Which orbitals give the best lower bound from a few operators: one N–O σ bond and three lone pairs of formaldoxime

Formaldoxime (CH₃NO, SMILES C=NO). Bond lengths in Å: N–O 1.39. We keep 8 electrons in 5 atom-centred combinations of RHF/6-31G* orbitals, and freeze the other 16. They are 1 = sp(N→O), 2 = sp(O→N), 3 = sp(O), 4 = sp(N), 5 = p(O).

Let a_p and b_p remove an up and a down electron from orbital p, and E_pq = a_p†a_q + b_p†b_q. Then H = Σ h_pq E_pq + ½ Σ (pq|rs) (E_pq E_rs − δ_qr E_ps) is defined by these rounded integrals, with h_pq = h_qp and (pq|rs) = (qp|rs) = (rs|pq). Any others are set to zero. That can drop small repulsion integrals, apart from their mean field, which we add to h. With that and the rounding, this H is only a model of the active space. Energies are in millihartree.
h11 = −3972, h22 = −4930, h33 = −4718, h44 = −3525, h55 = −4423, h12 = −448, h13 = −85, h14 = −306, h23 = −311, h24 = 8, h34 = 85
(11|11) = 912, (11|22) = 536, (11|33) = 384, (11|44) = 662, (11|55) = 422, (22|22) = 986, (22|33) = 736, (22|44) = 374, (22|55) = 753, (33|33) = 897, (33|44) = 286, (33|55) = 709, (44|44) = 776, (44|55) = 319, (55|55) = 755
(12|12) = 16, (13|13) = 6, (14|14) = 63, (15|15) = 6, (23|23) = 74, (24|24) = 5, (25|25) = 63, (34|34) = 2, (35|35) = 95
(11|12) = 19, (11|13) = −39, (11|14) = 50, (11|23) = 48, (11|24) = 7, (11|34) = −13, (22|12) = 12, (22|13) = 5, (22|14) = 46, (22|23) = 66, (22|24) = −34, (22|34) = −10, (33|12) = −15, (33|13) = 26, (33|14) = 25, (33|24) = −30, (33|34) = 3, (44|12) = −9, (44|13) = −33, (44|14) = 10, (44|23) = 24, (44|24) = 21, (44|34) = −6, (55|12) = −3, (55|13) = 12, (55|14) = 35, (55|23) = 22, (55|24) = −25, (55|34) = −4
(12|14) = 10, (12|23) = 10, (12|34) = −3, (13|14) = −4, (13|23) = −9, (13|24) = −3, (13|34) = 2, (14|24) = −7, (14|34) = −8, (15|25) = 4, (15|35) = 6, (15|45) = 2, (23|24) = −4, (23|34) = −7, (25|35) = 35, (25|45) = −2

E₀ is the lowest energy of this finite-basis H for 8 electrons with total spin 0. ⟨H⟩ is linear in the moments γ_pq = ⟨E_pq⟩ and Γ(pq|rs) = ⟨E_pq E_rs⟩ − δ_qr γ_ps, the spin-free one- and two-electron reduced density matrices (RDMs). As H is real, we can take the state to be real, with γ_pq = γ_qp and Γ(pq|rs) = Γ(rs|pq) = Γ(qp|sr). Minimizing ⟨H⟩ over all values of the moments that meet a chosen set of necessary conditions is a semidefinite program, and gives a lower bound (the variational 2-RDM method, or bootstrap).

Our operators are the excitations E_pq, the triplet excitations M_pq = √6 b_p†a_q, the singlet pairs S_pq = b_q a_p + b_p a_q, the triplet pairs T_pq = √6 a_q a_p, the hole pairs S† and T†, and c_p = √2 a_p and c†. The square roots only clear fractions. Averaging a state over all directions of its spin leaves γ and Γ unchanged, so we always do so, for trial states too. Then γ and Γ determine the averages of our operators' products. Normal ordering gives
⟨E_pq†E_rs⟩ = δ_pr γ_qs + Γ(qp|rs)
⟨M_pq†M_rs⟩ = 3δ_pr γ_qs − Γ(qp|rs) − 2Γ(qs|rp)
⟨S_pq†S_rs⟩ = Γ(pr|qs) + Γ(ps|qr)
⟨T_pq†T_rs⟩ = Γ(pr|qs) − Γ(ps|qr)
⟨c_p†c_q⟩ = γ_pq
For holes, replace γ_pq by 2δ_pq − γ_pq, and add 2δ_pq w_rs + 2δ_rs w_pq − δ_ps w_rq − δ_rq w_ps to each Γ(pq|rs), where w = δ − γ.

The N-representability conditions that we impose are:
- Sum rules, two for the number of electrons and one for the total spin: Σ γ_pp = 8, Σ_r Γ(pq|rr) = 7γ_pq and Σ_r Γ(pr|rq) = −2γ_pq.
- Box bounds: 0 ≤ γ_pp ≤ 2, 0 ≤ Γ(pp|qq) ≤ 4, and any other γ is within ±1 and Γ within ±2.
- ⟨A†A⟩ ≥ 0 for each single operator A above.
- The square O†O has ⟨O†O⟩ ≥ 0 for every real combination O of the operators in a chosen basis, so that their moment matrix ⟨A†B⟩ is positive semidefinite. It has a block for each type of operator, and the constant 1 counts as type E. Complete blocks give the P (S, T), Q (S†, T†) and G (E, M) conditions. With only two holes, Q alone would already be exact.

This H is small enough to diagonalize, so we do that first. To make a trial state, we take the main kets of the exact lowest state, and optimize and round their amplitudes. This trial state, which we don't normalize, gives an upper bound. In its kets, pq creates the singlet pair a_p†b_q† + a_q†b_p†, and pp creates a_p†b_p†.
ψ = 200|12 33 44 55⟩ + 191|22 33 44 55⟩ + 133|11 33 44 55⟩ − 10|11 22 33 55⟩ − 8|11 22 44 55⟩ − 7|13 22 44 55⟩ − 5|11 22 33 44⟩ − 5|11 23 44 55⟩ − 5|11 24 33 55⟩ − 5|14 22 33 55⟩
Its energy is U ≈ −20531.014, and its correlation energy, counted from the determinant of its most occupied natural orbitals, is 26. The orbitals hold 0.86, 1.14, 2.00, 2.00 and 2.00 electrons. By the gap we mean U minus the lower bound, and by a gain or loss a rise or fall of the lower bound. We also solve with complete blocks beforehand, and use that bound and E₀ to judge our progress and decide when to stop.

We start with these operators in the basis:
Complete blocks: S, T
The bound is then −21996.

A complete block is the same condition in any orbitals, but a few operators are not, and nor are the box bounds. We add up to 20 operators in these orbitals, and then start again in localized orbitals that span the same space. To set that budget, we made a first run in each set of orbitals, not shown here. Each could go past 11 operators while its gap was still large, but had to stop once it had 23 or more. They added 23 and 20 respectively, and the first was cut off with its gap still large. We took the smallest number, but at least 11. At each step we look for single operators or small groups that would rule out the current minimizer, and shortlist them, mainly by cheap estimates that use ψ. We try each candidate by solving again, and keep the one that raises the bound most per operator. Those that we show or work through are picked afterwards: the winner, and a sample that favours large gains and violations. Choices are made before rounding, and ties or very near ties are broken arbitrarily. Gains, losses and computed bounds follow from the rounded gaps, so a very small gain or loss shows as zero. Moments, matrix entries, weights and other diagnostics are each rounded from unrounded values, so they can disagree in the last digits, or show as zero when small. Numbers are computed in floating point unless they are called proved. Proved bounds are rounded outwards, and the windows between them come from the printed numbers, as do percentages. By the minimizer we mean the optimal moments, taken near their analytic centre if they aren't unique.

In tables, O combines the new operators, and perhaps some already in the basis, so that its square has a negative average at the minimizer.

Steps 1 to 9, showing only what we keep:
step | gap | add | O | ⟨O†O⟩ | in ψ | gain
1 | 1465 | c1†, c2†, c3†, c4† | c1† + c2† + 0.9 c3† + 0.7 c4† | −4.9 | 0.05 | 611
2 | 854 | S33†, S55† | S33† + S55† | −7.0 | 0.01 | 119
3 | 735 | S23† | S23† − S33† | −3.5 | 0.01 | 94
4 | 641 | S22† | S22† + S33† | −3.1 | 0.46 | 74
5 | 567 | S12† | S55† + 0.7 S12† | −1.8 | 0.62 | 48
6 | 519 | S11† | S11† + 0.7 S12† | −1.9 | 0.08 | 67
7 | 452 | S14† | S14† + 0.8 S11† + 0.6 S12† | −2.2 | 0.04 | 71
8 | 381 | S34† | S14† − S34† | −2.4 | <0.01 | 100
9 | 280.9 | E52, E53 | E52 + E53 | −3.8 | <0.01 | 62.3

The dual solution is a certificate: it writes ⟨H⟩ as the bound plus nonnegative terms, such as weighted squares. A term's slack is its value in ψ, so the slacks add up to the gap and show where the bound, or ψ, falls short. In a tight certificate, an operator's square can therefore have a large weight only if the operator nearly annihilates ψ. A certificate's split into squares isn't unique, so squares that we quote in different places can come from different splits. If a square averages to −v at the minimizer, forcing it up to zero should raise the bound by about kv²/2, where k is its stiffness. A new operator often gains more than that, since it allows other squares too. One extra solve gives the stiffness of every square: 1/k = gᵀ(∇²Φ)⁻¹g, where g is the gradient of that average with respect to the independent moments, and Φ = −μ Σ log det is the interior-point solver's barrier, summed over the blocks and scalar inequalities, at the central path's point with μ = gap/200. These estimates can be a poor guide, so we leave them out at steps where box bounds account for much of the gap, and out of a step's table, or its set of worked examples, if that has an estimate far above the gap.

Step 10. The gap is 218.6. We try 22 candidates, and show 10.
The off-diagonal moments that lower the minimizer's energy most, relative to ψ, are Γ(24|33) = 1.90 (0.01 in ψ; coefficient −60 in ⟨H⟩, counting every term with this moment), Γ(13|44) = 1.22 (−0.01 in ψ; coefficient −66 in ⟨H⟩) and Γ(14|55) = −0.99 (0.00 in ψ; coefficient 70 in ⟨H⟩).
add | lowest eigenvector of the enlarged matrix | eigenvalue −v | eigenvector's square in ψ | k | kv²/2 | gain
E51 | 0.7 E51 − 0.7 E53 − 0.08 E52 | −1.8 | <0.01 | 33 | 53 | 38.4
E54 | 0.7 E54 − 0.7 E52 + 0.1 E53 | −2.0 | <0.01 | 14 | 28 | 16.7
M42, M44 | 0.7 M42 − 0.7 M44 | −1.8 | <0.01 | 15 | 24 | 17.2
M42, M55 | 0.7 M55 + 0.7 M42 | −3.0 | <0.01 | 10 | 45 | 25.3
S13† | 0.7 S13† + 0.5 S33† − 0.3 S14† + 0.3 S55† + … | −0.88 | 0.011 | 34 | 13 | 22.6
S24† | 0.7 S24† − 0.5 S33† − 0.3 S23† − 0.2 S11† + … | −1.2 | <0.01 | 26 | 19 | 15.8
S44† | 0.7 S44† + 0.4 S33† + 0.4 S11† + 0.4 S12† + … | −2.9 | 0.01 | 11 | 46 | 26.6
T14†, T34† | 0.7 T14† − 0.7 T34† | −2.4 | 0 | 10 | 29 | 22.9
T15†, T35† | 0.7 T15† + 0.7 T35† | −3.5 | 0 | 19 | 116 | 48.3
T25†, T45† | 0.7 T25† + 0.7 T45† | −3.0 | 0 | 4.1 | 18 | 11.8
We keep E51, which moves an electron from sp(N→O) to p(O). Since E51 puts an electron into the nearly full p(O), it nearly annihilates ψ, and its square averages to only 0.0004 there. The new certificate has E51 in the square of E53 − 0.98 E51 − 0.18 E52, with weight 20, and its cross terms with E51 supply 7.2 of the coefficient 8 of Γ(15|52) in ⟨H⟩.

Step 11. The gap is 180.2. We try 22 candidates.
Terms with most slack, taking at most one from each block: the square of S11 + 0.76 S24 + 0.54 S44 − 0.35 S14 + … with weight 33 has 55; the square of T13 + 0.89 T34 − 0.48 T14 − 0.19 T24 + … with weight 4.1 has 40.
As a check, we then solve for each operator not yet in block E, with these gains: the constant → 0.0; E11 → 0.0; E12 → 0.0; E13 → 0.0; E14 → 0.0; E15 → 0.7; E21 → 0.0; E22 → 0.0; E23 → 0.0; E24 → 0.0; E25 → 0.1; E31 → 0.0; E32 → 0.0; E33 → 0.0; E34 → 0.0; E35 → 1.4; E41 → 0.0; E42 → 0.0; E43 → 0.0; E44 → 0.0; E45 → 0.1; E54 → 25.3; E55 → 0.0.
And for each not yet in block S†: S13† → 28.2; S15† → 0.0; S24† → 14.0; S25† → 0.0; S35† → 0.0; S44† → 23.0; S45† → 0.0.
The best of these is also the best of our candidates. We keep S13†, which puts a singlet pair into sp(N→O) and sp(O). The operator S13† − 0.9 S14† puts an electron into the combination of orbitals φ3 − 0.9φ4 (where φ_p is orbital p), which already holds 2.00 electrons. So its square averages to only 0.00019 in ψ, against 0.0015 for S13† alone. The new certificate has S13† in the square of S23† − 0.81 S13† + 0.81 S11† + 0.33 S14† + …, with weight 27, and its cross terms with S13† supply −71 of the coefficient −78 of Γ(11|13) in ⟨H⟩.

Step 12. The gap is 152.0. We try 22 candidates, and show 9.
(a) The minimizer has Γ(14|24) = −0.94 (0.03 in ψ; coefficient −14 in ⟨H⟩) and Γ(14|14) = −0.63 (−0.03 in ψ; coefficient 63 in ⟨H⟩). For A = S44†, B = S11† and C = S12†,
⟨A†A⟩ = 4 − 4γ44 + 2Γ(44|44) = 0
⟨A†B⟩ = 2Γ(14|14) = −1.27, ⟨B†B⟩ = 4 − 4γ11 + 2Γ(11|11) = 0.71
⟨A†C⟩ = 2Γ(14|24) = −1.87, ⟨B†C⟩ = −2γ12 + 2Γ(11|12) = −0.94, ⟨C†C⟩ = 2 − γ11 − γ22 + Γ(11|22) + Γ(12|21) = 1.25
So O = A + 0.7B + 0.7C has ⟨O†O⟩ = −4.4, against 0.01 in ψ.
Adding S44† would give the enlarged matrix the lowest eigenvalue −3.1, whose eigenvector's square has stiffness 11, which suggests a gain of 53. It gains 29.2.
(b) The minimizer has Γ(25|54) = 2 (−0.01 in ψ; coefficient −4 in ⟨H⟩), γ22 = 1.21, γ24 = 0.01, γ44 = 1.93, Γ(25|52) = −1.10 and Γ(45|54) = −1.76. For O = E52 − E54,
⟨O†O⟩ = [γ22 + Γ(25|52)] + [γ44 + Γ(45|54)] − 2[γ24 + Γ(25|54)] = 0.11 + 0.17 − 4.02 = −3.74, against less than 0.01 in ψ.
Adding E54 would give eigenvalue −2.9 and stiffness 16, so we expect 67. It gains 37.5.
(c) The minimizer has Γ(24|33) = 1.68 (0.01 in ψ; coefficient −60 in ⟨H⟩) and Γ(23|34) = −1.67 (−0.01 in ψ; coefficient −14 in ⟨H⟩). For A = T23† and B = T34†,
⟨A†A⟩ = 6 − 3γ22 − 3γ33 + Γ(22|33) − Γ(23|32) = 0
⟨A†B⟩ = 3γ24 + Γ(23|34) − Γ(24|33) = −3.33, ⟨B†B⟩ = 6 − 3γ33 − 3γ44 + Γ(33|44) − Γ(34|43) = 0
So O = A + B has ⟨O†O⟩ = −6.7, against 0 in ψ.
Adding T23† and T34† would give eigenvalue −3.3 and stiffness 6.4, so we expect 35. They gain 17.0.
Gains from other candidates: M42 and M44 → 23.7; M42 and M55 → 33.1; S24† → 15.9; T13† and T34† → 26.0; T23†, T24† and T34† → 32.7; T25† and T45† → 17.1.
We keep E54, which moves an electron from sp(N) to p(O). Since E54 puts an electron into the nearly full p(O), it nearly annihilates ψ, and its square averages to only 0.0004 there. The new certificate has E54 in the square of E52 + 0.6 E53 + 0.56 E51 − 0.34 E54, with weight 17.

Steps 13 and 14, showing only what we keep:
step | gap | add | O | ⟨O†O⟩ | in ψ | gain
13 | 114.5 | S44† | S44† + 0.7 S11† + 0.7 S12† | −4.6 | 0.01 | 27.5
14 | 87.0 | S24† | S24† + S44† | −2.6 | <0.01 | 62.3

With 19 operators added, the bound is −20555.69 and the gap is 24.68. We stop here, after trying one more step and undoing it, because its best candidate, E35, would gain only 0.06.

The sum-of-squares certificate for the conditions that we chose, rounded to rational numbers and verified in exact arithmetic, proves E₀ ≥ −20555.70. These are some of its main squares:
weight | operator | slack
543 | c3† + 0.35 c2† + 0.29 c1† − 0.05 c4† | 1.2
168 | c2† + 0.88 c1† + 0.75 c4† | 6.1
66 | S12 − 0.9 S11 − 0.59 S22 + 0.32 S13 + … | 2.7
The operator c2† + 0.9 c1† puts an electron into the bonding combination of sp(O→N) and sp(N→O), φ2 + 0.9φ1, which already holds 1.97 electrons. So its square averages to only 0.048 in ψ, against 0.86 for c2† alone.

With the trial state, we have proved −20555.70 ≤ E₀ ≤ −20531.01, a window of 24.69, or 95% of ψ's correlation energy. Our earlier diagonalization gave E₀ ≈ −20531.06, so the lower bound is off by 24.64 and the upper by 0.05.

Now take localized orbitals. In terms of the first set of orbitals χ, they are:
1 = σ(N–O) ≈ 0.65χ1 + 0.76χ2
2 = sp(O) ≈ χ3
3 = sp(N) ≈ χ4
4 = p(O) ≈ χ5
5 = σ*(N–O) ≈ 0.76χ1 − 0.65χ2
The integrals are rounded afresh, so E₀ may change a little:
h11 = −4966, h22 = −4718, h33 = −3525, h44 = −4423, h55 = −3937, h12 = −291, h13 = −199, h15 = 405, h23 = 83, h25 = 140, h35 = −236
(11|11) = 798, (11|22) = 573, (11|33) = 486, (11|44) = 610, (11|55) = 723, (22|22) = 897, (22|33) = 286, (22|44) = 709, (22|55) = 548, (33|33) = 776, (33|44) = 319, (33|55) = 549, (44|44) = 755, (44|55) = 565, (55|55) = 726
(12|12) = 36, (13|13) = 23, (14|14) = 43, (15|15) = 203, (23|23) = 2, (24|24) = 95, (25|25) = 44, (35|35) = 45, (45|45) = 26
(11|12) = 43, (11|13) = 26, (11|15) = −41, (11|23) = −14, (11|25) = −56, (11|35) = 54, (22|12) = 17, (22|13) = −5, (22|15) = −176, (22|23) = 3, (22|25) = 20, (22|35) = 38, (33|12) = −3, (33|13) = 21, (33|15) = 141, (33|23) = −6, (33|25) = −41, (33|35) = −5, (44|12) = 24, (44|13) = 6, (44|15) = −164, (44|23) = −4, (44|25) = −5, (44|35) = 42, (55|12) = 22, (55|13) = 18, (55|15) = 9, (55|23) = −9, (55|25) = −44, (55|35) = 35
(12|13) = −5, (12|15) = −20, (12|23) = −4, (12|25) = −35, (13|15) = 16, (13|23) = −4, (13|35) = 28, (14|24) = 30, (14|45) = −28, (15|23) = −2, (15|25) = −12, (15|35) = −10, (23|25) = 5, (23|35) = −6, (24|45) = −19, (25|35) = −2, (34|45) = 2

As before, we first diagonalize H, solve with complete blocks, and make a trial state:
ψ = 100|11 22 33 44⟩ − 11|22 33 44 55⟩ − 3|11 22 44 55⟩ − 2|11 33 44 55⟩ − 2|12 33 44 55⟩ − 2|13 22 44 55⟩ − |11 22 33 55⟩
Its energy is U ≈ −20529.630, and its correlation energy, counted from its first ket, is 26. The orbitals hold 1.97, 2.00, 2.00, 2.00 and 0.03 electrons.

With the same starting basis, the bound is −22639.

Step 1. The gap is 2109. We try 22 candidates, and show 6.
Terms with most slack: the square of T45 + 0.97 T14 − 0.54 T24 − 0.24 T34 with weight 37 has 288; the square of S44 + 0.68 S22 − 0.45 S15 + 0.39 S55 + … with weight 40 has 254.
Off the diagonal, the energy is lowered most by Γ(15|22) = 2 (0.00 in ψ; coefficient −352 in ⟨H⟩), Γ(15|33) = −2 (0.00 in ψ; coefficient 282 in ⟨H⟩) and Γ(15|44) = 1.59 (0.00 in ψ; coefficient −328 in ⟨H⟩).
add | O | ⟨O†O⟩ | in ψ | gain
E15, E22 | E15 − 0.4 E22 | −1.0 | 0.66 | 214
E15, E22, E33 | E15 − 0.7 E22 + 0.7 E33 | −5.5 | 0.03 | 760
M13, M23, M32 | M23 − M32 + 0.7 M13 | −16 | <0.1 | 82
M23, M32 | M23 − M32 | −10 | <0.1 | 11
M31, M35 | M31 − M35 | −6.0 | 0.01 | 291
T13†, T35† | T13† − T35† | −7.4 | 0 | 628
We keep T13† and T35†.

Step 2. The gap is 1481. We try 22 candidates, and show 13.
Slack in each block or other part of the certificate, leaving out any that rounds to zero: box bounds 433, single operators 12, S 775, T 261.
Terms with most slack: the square of S44 + 0.84 S22 − 0.58 S15 + 0.49 S55 + … with weight 30 has 237; 72(2 − Γ(12|33)) has 144; the square of T24 − 0.75 T14 − 0.72 T45 + 0.56 T34 with weight 11 has 129.
(a) The minimizer has Γ(13|35) = −0.76 (0.00 in ψ; coefficient 56 in ⟨H⟩) and Γ(11|33) = 3.00 (3.94 in ψ). For A = S13† and B = S35†,
⟨A†A⟩ = 2 − γ11 − γ33 + Γ(11|33) + Γ(13|31) = 0
⟨A†B⟩ = −γ15 + Γ(13|35) + Γ(15|33) = −1.27, ⟨B†B⟩ = 2 − γ33 − γ55 + Γ(33|55) + Γ(35|53) = 0.76
So O = A + 0.7B has ⟨O†O⟩ = −1.4, against less than 0.01 in ψ.
Adding S13† and S35† gains 225.
(b) The minimizer has Γ(24|24) = −1.75 (0.00 in ψ; coefficient 95 in ⟨H⟩), γ22 = 2, γ44 = 1.88, Γ(22|44) = 3.76 and Γ(24|42) = −1.88. For O = M24 − M42,
⟨O†O⟩ = [3γ44 − 2Γ(22|44) − Γ(24|42)] + [3γ22 − 2Γ(22|44) − Γ(24|42)] + 6Γ(24|24) = 0.00 + 0.36 − 10.50 = −10.14, against less than 0.1 in ψ.
Adding M24 and M42 gains 99.
(c) The minimizer has Γ(24|45) = 1.46 (0.00 in ψ; coefficient −38 in ⟨H⟩) and Γ(25|44) = −1.40 (0.00 in ψ; coefficient −10 in ⟨H⟩). For A = T24† and B = T45†,
⟨A†A⟩ = 6 − 3γ22 − 3γ44 + Γ(22|44) − Γ(24|42) = 0
⟨A†B⟩ = 3γ25 + Γ(24|45) − Γ(25|44) = 3.25, ⟨B†B⟩ = 6 − 3γ44 − 3γ55 + Γ(44|55) − Γ(45|54) = 0
So O = A − B has ⟨O†O⟩ = −6.5, against 0 in ψ.
Adding T24† and T45† gains 132, though neither helps alone.
Gains from other candidates: E14, E24 and E42 → 231; E14, E24 and E54 → 248; E24 and E42 → 99; M13, M23 and M31 → 87; M14, M24 and M42 → 143; M14 and M41 → 10; M15 and M33 → 196; S12†, S22† and S44† → 118; T15† → 96; T23† → 48.
We keep S13† and S35†.

Step 3. The gap is 1256. We try 22 candidates, and show 7.
Off the diagonal, the energy is lowered most by Γ(15|22) = 1.43 (0.00 in ψ; coefficient −352 in ⟨H⟩), γ12 = 0.63 (0.01 in ψ; coefficient −582 in ⟨H⟩), γ13 = 0.84 (0.01 in ψ; coefficient −398 in ⟨H⟩) and Γ(11|25) = 1.50 (0.00 in ψ; coefficient −112 in ⟨H⟩).
add | O | ⟨O†O⟩ | in ψ | gain
E21, E33 | E21 − 0.5 E33 | −1.2 | 1.0 | 143
M13, M23 | M13 + M23 | −6.9 | 0.05 | 109
S11† | S11† − 0.9 S13† | −1.0 | 0.06 | 7
S12† | S12† − 0.8 S35† | −0.85 | 0.002 | 2
S15† | S15† + 0.9 S13† | −1.6 | <0.01 | 81
S22†, S44† | S22† + S44† | −7.0 | <0.01 | 135
T15† | T15† + T35† | −4.5 | 0 | 119
We keep T15†, which puts a triplet pair into σ(N–O) and σ*(N–O).

Step 4. The gap is 1137. We try 22 candidates, and show 8.
(a) The minimizer has γ55 = 0.68 (0.03 in ψ) and γ12 = 0.56 (0.01 in ψ; coefficient −582 in ⟨H⟩). For A = T15† and B = T25†,
⟨A†A⟩ = 6 − 3γ11 − 3γ55 + Γ(11|55) − Γ(15|51) = 0
⟨A†B⟩ = −3γ12 + Γ(12|55) − Γ(15|52) = −3.11, ⟨B†B⟩ = 6 − 3γ22 − 3γ55 + Γ(22|55) − Γ(25|52) = 0
So O = A + B has ⟨O†O⟩ = −6.2, against 0 in ψ.
Adding T25† gains 185.
(b) The minimizer has Γ(12|33) = 2 (0.01 in ψ; coefficient −6 in ⟨H⟩), γ33 = 1.66, Γ(11|33) = 3.32, Γ(13|31) = −1.66, Γ(13|32) = −0.47, Γ(22|33) = 3.32 and Γ(23|32) = −1.66. For O = M13 + M23,
⟨O†O⟩ = [3γ33 − 2Γ(11|33) − Γ(13|31)] + [3γ33 − 2Γ(22|33) − Γ(23|32)] − 2[2Γ(12|33) + Γ(13|32)] = 0.00 + 0.00 − 7.06 = −7.06, against 0.05 in ψ.
Adding M13 and M23 gains 112.
(c) The minimizer has γ13 = 0.42 (0.01 in ψ; coefficient −398 in ⟨H⟩), γ11 = 2.00, Γ(11|11) = 2.00 and Γ(11|13) = −0.10. For O = S11† + S13†,
⟨O†O⟩ = [4 − 4γ11 + 2Γ(11|11)] + [2 − γ11 − γ33 + Γ(11|33) + Γ(13|31)] + 2[2Γ(11|13) − 2γ13] = 0.00 + 0.00 − 2.08 = −2.08, against 0.03 in ψ.
Adding S11† gains 8.
Gains from other candidates: E12 and E33 → 132; E14 and E24 → 149; S15† → 39; S33† → 6; T12† → 64.
We keep T25†, which puts a triplet pair into sp(O) and σ*(N–O).

Step 5. The gap is 952. We try 22 candidates, and show 11.
Slack by part: box bounds 34, single operators 16, S 756, T 146.
(a) The minimizer has Γ(12|33) = 1.37 (0.01 in ψ; coefficient −6 in ⟨H⟩), γ33 = 1.51 (2.00 in ψ), Γ(11|33) = 3.01, Γ(13|31) = −1.51, Γ(13|32) = 0.05, Γ(22|33) = 3.01 and Γ(23|32) = −1.51. For O = M13 + M23,
⟨O†O⟩ = [3γ33 − 2Γ(11|33) − Γ(13|31)] + [3γ33 − 2Γ(22|33) − Γ(23|32)] − 2[2Γ(12|33) + Γ(13|32)] = 0.02 + 0.02 − 5.58 = −5.54, against 0.05 in ψ.
Adding M13 and M23 would give eigenvalue −2.8 and stiffness 38, so we expect 149. They gain 69.
(b) The minimizer has Γ(12|22) = 1.22 (0.00 in ψ; coefficient 34 in ⟨H⟩), γ22 = 2, Γ(11|22) = 4, Γ(12|21) = −2 and Γ(22|22) = 2. For O = M12 + M22,
⟨O†O⟩ = [3γ22 − 2Γ(11|22) − Γ(12|21)] + [3γ22 − 3Γ(22|22)] − 6Γ(12|22) = 0.00 + 0.00 − 7.32 = −7.32, against 0.05 in ψ.
Adding M12 and M22 would give eigenvalue −3.7 and stiffness 16, so we expect 110. They gain 38.
(c) The minimizer has γ12 = 0.76 (0.01 in ψ; coefficient −582 in ⟨H⟩) and γ11 = 2. For O = c1† + c2†,
⟨O†O⟩ = [2 − γ11] + [2 − γ22] − 2γ12 = 0.00 + 0.00 − 1.52 = −1.52, against 0.02 in ψ.
Adding c1† and c2† would give eigenvalue −0.76 and stiffness 680, so we expect 196. They gain 88.
Gains from other candidates: E14, E24 and E42 → 89; E24 and E42 → 59; S15† → 14; S22† → 2; S22† and S44† → 89; S44† → 1; T12† → 52; T23† → 50.
We keep T12†, which puts a triplet pair into σ(N–O) and sp(O).

Steps 6 to 16, showing only what we keep:
step | gap | add | O | ⟨O†O⟩ | in ψ | gain
6 | 900 | T23† | T23† + T35† | −3.5 | 0 | 83
7 | 817 | E21, E33 | E21 − 0.5 E33 | −1.3 | 1.0 | 162
8 | 655 | S22†, S44† | S22† + S44† | −6.5 | <0.01 | 105
9 | 550 | S15† | S15† − S22† | −2.5 | <0.01 | 87
10 | 463 | S12† | S12† + S44† | −3.7 | <0.01 | 95
11 | 368 | S11† | S11† + S44† | −5.6 | 0.06 | 93
12 | 275.0 | S55† | S11† + 0.5 S55† | −1.1 | 0.60 | 84.1
13 | 190.9 | S33† | S13† + S33† | −4.9 | <0.01 | 81.1
14 | 109.8 | S23† | S11† − S23† | −2.3 | 0.05 | 36.3
15 | 73.5 | S25† | S22† + S25† | −1.4 | <0.01 | 45.2
16 | 28.28 | E55 | E21 − 0.6 E55 | −0.27 | 0.011 | 25.13

With 20 operators added, the bound is −20532.78 and the gap is 3.15.

The sum-of-squares certificate for the conditions that we chose, rounded to rational numbers and verified in exact arithmetic, proves E₀ ≥ −20532.79. These are some of its main squares:
weight | operator | slack
326 | S11† + 0.12 S55† − 0.05 S25† + 0.04 S44† + … | 0.08
129 | S15 + 0.7 S55 − 0.21 S35 − 0.18 S25 + … | 0.69
29 | S55 + 0.58 S35 + 0.25 S25 + 0.12 S11 + … | 0.47
To see why S11† and S55† go together, note that S11†|22 33 44 55⟩ = S55†|11 22 33 44⟩. These kets have amplitudes −11 and 100 in ψ, so they cancel in S11† + 0.11 S55†. Its square averages to 0 in ψ, against 0.048 for S11† alone.

With the trial state, we have proved −20532.79 ≤ E₀ ≤ −20529.63, a window of 3.16, or 12% of ψ's correlation energy. Our earlier diagonalization gave E₀ ≈ −20529.83, so the lower bound is off by 2.96 and the upper by 0.20.

Each set of orbitals has its own trial state, and complete blocks would leave them gaps of 0.050 and 0.203. So to compare them, we give how far each gap is above that:
operators added, at most | atom-centred orbitals | localized orbitals
0 | 1465 | 2109
4 | 854 | 1256
8 | 567 | 817
12 | 280.8 | 550
16 | 151.9 | 190.7
20 | 24.63 | 2.95
The search in atom-centred orbitals stopped at 19 operators, so its column can't improve beyond that.